The vorticity at which a superconducting ring nucleates in a non-uniform field

The linearized Ginzburg–Landau operator H = (−i∇ − A)² + 4r² acts on the continuum ring 2/3 < r < 1, with ∂ψ/∂r = 0 at r = 2/3 and ∂ψ/∂r = 0 at r = 1. The field is B = 2 − 8r², in the hole too, plus a line of 0.5 flux quanta at the centre, so A_φ = 0.5/r + r − 2r³. Which angular factor e^(imφ) has the lowest level E, and what is E?

Bounds, including those on the potential, are rounded outwards (lower ones down, upper ones up). Gaps come from the printed numbers.

The enclosed flux is Φ = 0.5 + r² − 2r⁴ quanta, and sector m has the potential (m − Φ)²/r² + 4r². Since −0.5 ≤ Φ ≤ 89/162, any m < −1 or m > 1 has a higher potential everywhere than the nearer of those two, and can't be lowest. Put r = 2/3 + (1/3)x and call the radial function f(x). For f > 0 obeying the boundary conditions, a sector's lowest level lies within the range of Hf/f (Barta). When its numerator and denominator are expanded in x^j(1 − x)^(n − j), with n the larger degree, Hf/f is a weighted mean of the ratios of their coefficients. Numerical solutions suggest separating the sectors at 3.6.

The potential alone exceeds 4.2 for m = −1.

m = 0: Hf = [−(104976 + 104976x + 26244x²)f″ − (52488 + 26244x)f′ + (28657 + 31504x + 20356x² + 13408x³ + 10252x⁴ + 5440x⁵ + 1648x⁶ + 256x⁷ + 16x⁸)f]/(11664 + 11664x + 2916x²), with f′(1) = 0 and f′(0) = 0.
  f = 52 − 3x² + 2x³, f′ = −6x + 6x²,
  Hf/f = (2120020 + 1323280x − 287171x² + 187626x³ + 535044x⁴ + 283368x⁵ + 81756x⁶ + 17496x⁷ + 6768x⁸ + 2528x⁹ + 464x¹⁰ + 32x¹¹)/(606528 + 606528x + 116640x² − 11664x³ + 14580x⁴ + 5832x⁵).
The ratios are 2120020/606528 ≈ 3.50, 24643500/7278336 ≈ 3.39, 129546729/39540960 ≈ 3.28, 406953987/128408976 ≈ 3.17, 850098096/277057908 ≈ 3.07, 1242497880/417165876 ≈ 2.98, 1300257198/447445620 ≈ 2.91, 977849010/342003060 ≈ 2.86, 520269804/182631996 ≈ 2.85, 187495884/64918908 ≈ 2.89, 41419593/13830588 ≈ 2.99, 4271211/1338444 ≈ 3.19, all below 3.6.

m = 1: Hf = [−(104976 + 104976x + 26244x²)f″ − (52488 + 26244x)f′ + (26065 + 49648x + 45628x² + 23776x³ + 11548x⁴ + 5440x⁵ + 1648x⁶ + 256x⁷ + 16x⁸)f]/(11664 + 11664x + 2916x²).
  f = 24 − 3x² + 2x³, f′ = −6x + 6x²,
  Hf/f = (1255416 + 876624x − 242835x² + 1418x³ + 239564x⁴ + 150488x⁵ + 52460x⁶ + 12920x⁷ + 6320x⁸ + 2528x⁹ + 464x¹⁰ + 32x¹¹)/(279936 + 279936x + 34992x² − 11664x³ + 14580x⁴ + 5832x⁵).
The ratios are 1255416/279936 ≈ 4.48, 14686200/3359232 ≈ 4.37, 77571285/18230832 ≈ 4.25, 244407623/59089824 ≈ 4.14, 510991008/127152180 ≈ 4.02, 745562232/190837620 ≈ 3.91, 776379870/203971284 ≈ 3.81, 578797650/155355732 ≈ 3.73, 303996888/82694844 ≈ 3.68, 107705376/29320380 ≈ 3.67, 23319981/6237324 ≈ 3.74, 2355399/603612 ≈ 3.90, all above 3.6.

So the ground state has m = 0. Polynomials fitted to flatten Hf/f about the numerical energies, checked exactly, for it and for m = 1, which lies about 0.877 higher:
degree | E ≥ | E ≤ | m = 1 level ≥ | ≤ | E's gap/splitting | seconds
3 | 2.93 | 3.39 | 3.81 | 4.25 | 0.52 | 0.01
4 | 3.036 | 3.106 | 3.909 | 3.989 | 0.080 | 0.02
6 | 3.06908 | 3.06964 | 3.9462 | 3.9475 | 6.4e-4 | 0.02
8 | 3.069349 | 3.069360 | 3.946823 | 3.946844 | 1.3e-5 | 0.03
11 | 3.069354240 | 3.069354251 | 3.946833558 | 3.946833571 | 1.3e-8 | 0.05

The candidate sectors' lowest levels are about 5.095 (m = −1), 3.0694 (m = 0) and 3.9468 (m = 1). The commutator bound H ≥ −B + 4r² would claim 10/3, which is false here: it omits a boundary term.

The lowest sector as B is scaled, with the flux line fixed:
factor | m | lower | upper
0.3 | 0 | 3.1415 | 3.1416
0.55 | 0 | 3.0865 | 3.0866
0.85 | 0 | 3.0633 | 3.0634
1 | 0 | 3.0693 | 3.0694
1.1 | 0 | 3.0798 | 3.0799
So E is lower at factor 0.55 than at 0.3, although the field is stronger.